TM gap above band 1 of a hexagonal photonic crystal of round rods, with plane group p3

Light in the plane of an infinite crystal obeys −∇²E = (2πν)² εE, for the field perpendicular to the plane, where ν is 1 over the vacuum wavelength. The cell is spanned by two unit vectors 120° apart. With centres in fractional coordinates, ε = 12 in discs of radius 0.11 centred at (0.4, 0.15), (3/4, 0.6) and (0.85, 1/4); ε = 12 in a disc of radius 0.08 centred at (1/3, 2/3); and ε = 1 elsewhere. Bound max ν₁(k) and min ν₂(k) over the Brillouin zone.

Bounds, including that on |k|, are rounded outwards (lower ones down, upper ones up). So are the percentages that bound gap/midgap, which come from the printed bounds on ν.

Wave vectors are listed in the reciprocal basis, so exp(2πi G·r) is periodic for integers G = (h, j), and |G|² = (4/3)[h² + hj + j²]. The discs fill f = 3×π×0.11²/(√3/2) ≈ 0.1317 and π×0.08²/(√3/2) ≈ 0.02322 of the cell. So ε has mean 2.704 and Fourier coefficients 11 × Σ f F S, where F = 2J₁(x)/x at x = 2π|G| × radius, and S is the mean of exp(−2πi G·r) over the centres. These are the first few, with each entry calculated from unrounded values:

G | G² | x | F | S | coefficient
(1, 0) | 4/3 | 0.80, 0.58 | 0.922, 0.958 | −0.074 + 0.407i, −0.5 − 0.866i | −0.221 + 0.332i
(1, 1) | 4 | 1.38, 1.01 | 0.779, 0.879 | −0.243 − 0.363i, 1 | −0.050 − 0.409i
(2, 0) | 16/3 | 1.60, 1.16 | 0.714, 0.841 | −0.333 + 0.634i, −0.5 + 0.866i | −0.452 + 0.841i
(1, 2) | 28/3 | 2.11, 1.54 | 0.537, 0.733 | 0.018 + 0.150i, −0.5 + 0.866i | −0.080 + 0.279i
(2, 1) | 28/3 | 2.11, 1.54 | 0.537, 0.733 | 0.904 + 0.010i, −0.5 − 0.866i | 0.610 − 0.154i
(3, 0) | 12 | 2.39, 1.74 | 0.436, 0.666 | −0.214 − 0.547i, 1 | 0.035 − 0.345i
(2, 2) | 16 | 2.76, 2.01 | 0.305, 0.573 | 0.270 − 0.196i, 1 | 0.265 − 0.086i

Write [g] for a function's matrix in the kept plane waves. Ritz's method, with [ε], gives upper bounds. By Cauchy–Schwarz, multiplication by a positive g is at least the operator that is [1/g]⁻¹ on those waves and 0 on the rest. Apply that to g = c − ε, with a constant c > 12. The omitted waves then decouple and see ε = c. So replacing [ε] by c − [1/g]⁻¹ gives lower bounds, so long as each omitted wave has |k + G|² ≥ cν².

For example, at k = (1/2, 0) keep the two waves with |k + G|² = 1/3, the next having 1. The better standing wave puts 0.1549 + 0.0362 of its square in the discs, so ν₁² ≤ (1/3)/(0.1911×12 + 0.8089×1), or ν₁ ≤ 0.328. For ν = 0.241, c ≈ 17.22, and the replacement's larger eigenvalue is c − 1/(0.1911×0.19157 + 0.8089×0.061652) ≈ 5.657, at most |k|²/ν² ≈ 5.739. So ν₁ ≥ 0.241 there.

Symmetry and time reversal leave 1/6 of the zone, a triangle with corners Γ = (0, 0), K′ = (2/3, −1/3) and K = (1/3, 1/3). There |k| ≤ 0.667, so c = (least omitted |G| − 0.667)²/0.54², rounded down, serves up to ν = 0.54. Where a coarse search puts the edges:

waves | next G² | c | ν₁ at K′ | ν₂ at M = (1/2, 0) | time
13 | 16/3 | 9.25 | ≤ 0.349, no lower bound | ≤ 0.370, no lower bound | 3 ms
43 | 52/3 | 41.9 | [0.3315, 0.3391] | [0.3487, 0.3577] | 14 ms
121 | 48 | 134 | [0.3369, 0.3385] | [0.3552, 0.3567] | 68 ms
349 | 388/3 | 393 | [0.33802, 0.33831] | [0.35623, 0.35651] | 0.9 s

With 349 waves, the symmetry points and corners have:

k | vacuum ν² | ν₁ | ν₂
Γ | 0, 4/3 (×6) | [0.000, 0.001] | [0.502, 0.503]
M = (1/2, 0) | 1/3 (×2) | [0.310, 0.311] | [0.356, 0.357]
K′ | 4/9 (×3) | [0.338, 0.339] | [0.398, 0.400]

The quadratic form is convex in k. So on a triangle, the top Ritz value in the centre's lowest state is greatest at a corner, and bounds ν₁ from above. Five triangles give ν₁ ≤ 0.3746:

corners | its ν there
Γ, (1/3, −1/6), (1/6, 1/6) | 0.0136, 0.2006, 0.2006
(1/6, 1/6), (1/3, −1/6), (1/3, 1/12) | 0.1988, 0.1988, 0.2602
(1/6, 1/6), (1/3, 1/12), (1/4, 1/4) | 0.2007, 0.2582, 0.2904
(1/4, 1/4), (1/3, 1/12), K | 0.2892, 0.2636, 0.3661
(1/3, −1/6), K′, K | 0.2114, 0.3736, 0.3746

For ν₂, take the lower-bound form, replace it by its tangent in k at the centre, and add a large penalty, of rank one, on its own lowest state there. The least eigenvalue is then at most ν₂², and concave in k, so it's least at a corner. Five triangles give ν₂ ≥ 0.3273, as the worst cell keeps the better bound that the same test gave on a larger cell, from which it was cut:

corners | its ν there | bound kept from a larger cell
Γ, (1/3, −1/6), (1/6, 1/6) | 0.4962, 0.4422, 0.4422 | –
(1/6, 1/6), (1/3, −1/6), K | 0.4481, 0.4295, 0.3373 | –
(1/3, −1/6), (1/2, −1/4), (1/2, 0) | 0.4450, 0.4056, 0.3228 | 0.3273 on (1/3, −1/6), K′, (1/2, 0)
(1/3, −1/6), (1/2, 0), K | 0.4267, 0.3383, 0.3420 | –
(1/2, −1/4), K′, (1/2, 0) | 0.4018, 0.3781, 0.3314 | –

Now bisect the worst cell repeatedly, each half keeping its parent's bound if that is better.

triangles | max ν₁ ≤ | min ν₂ ≥ | gap/midgap ≥ | time
1 + 1 | 0.3862 | 0.3093 | not proved | 0.3 s
5 + 5 | 0.3746 | 0.3273 | not proved | 1.6 s
20 + 20 | 0.3418 | 0.3505 | 2.5% | 6.1 s
80 + 80 | 0.3384 | 0.3562 | 5.1% | 26 s

So 0.3384 < ν < 0.3562 has no TM mode. Conversely ν₁ ≥ 0.33802 at K′ and ν₂ ≤ 0.35651 at M = (1/2, 0), which encloses both edges and limits the ratio to 5.4%. Before rounding, the cutoff's uncertainty in those two levels makes up nearly all of the enclosures' combined width. The Ritz states of ν₁ at K and ν₂ at M = (1/2, 0) hold 84% and 73% of their electric energy where ε = 12.

TE modes fill this gap: band 1 runs from 0 at Γ to above 0.539 at K′.

With 151 waves and other sizes:

radius | max ν₁ | min ν₂
0.095, 0.065 | [0.369, 0.372] | [0.388, 0.391]
0.105, 0.075 | [0.347, 0.349] | [0.365, 0.368]
0.115, 0.085 | [0.327, 0.329] | [0.344, 0.347]
0.125, 0.095 | [0.309, 0.311] | [0.326, 0.328]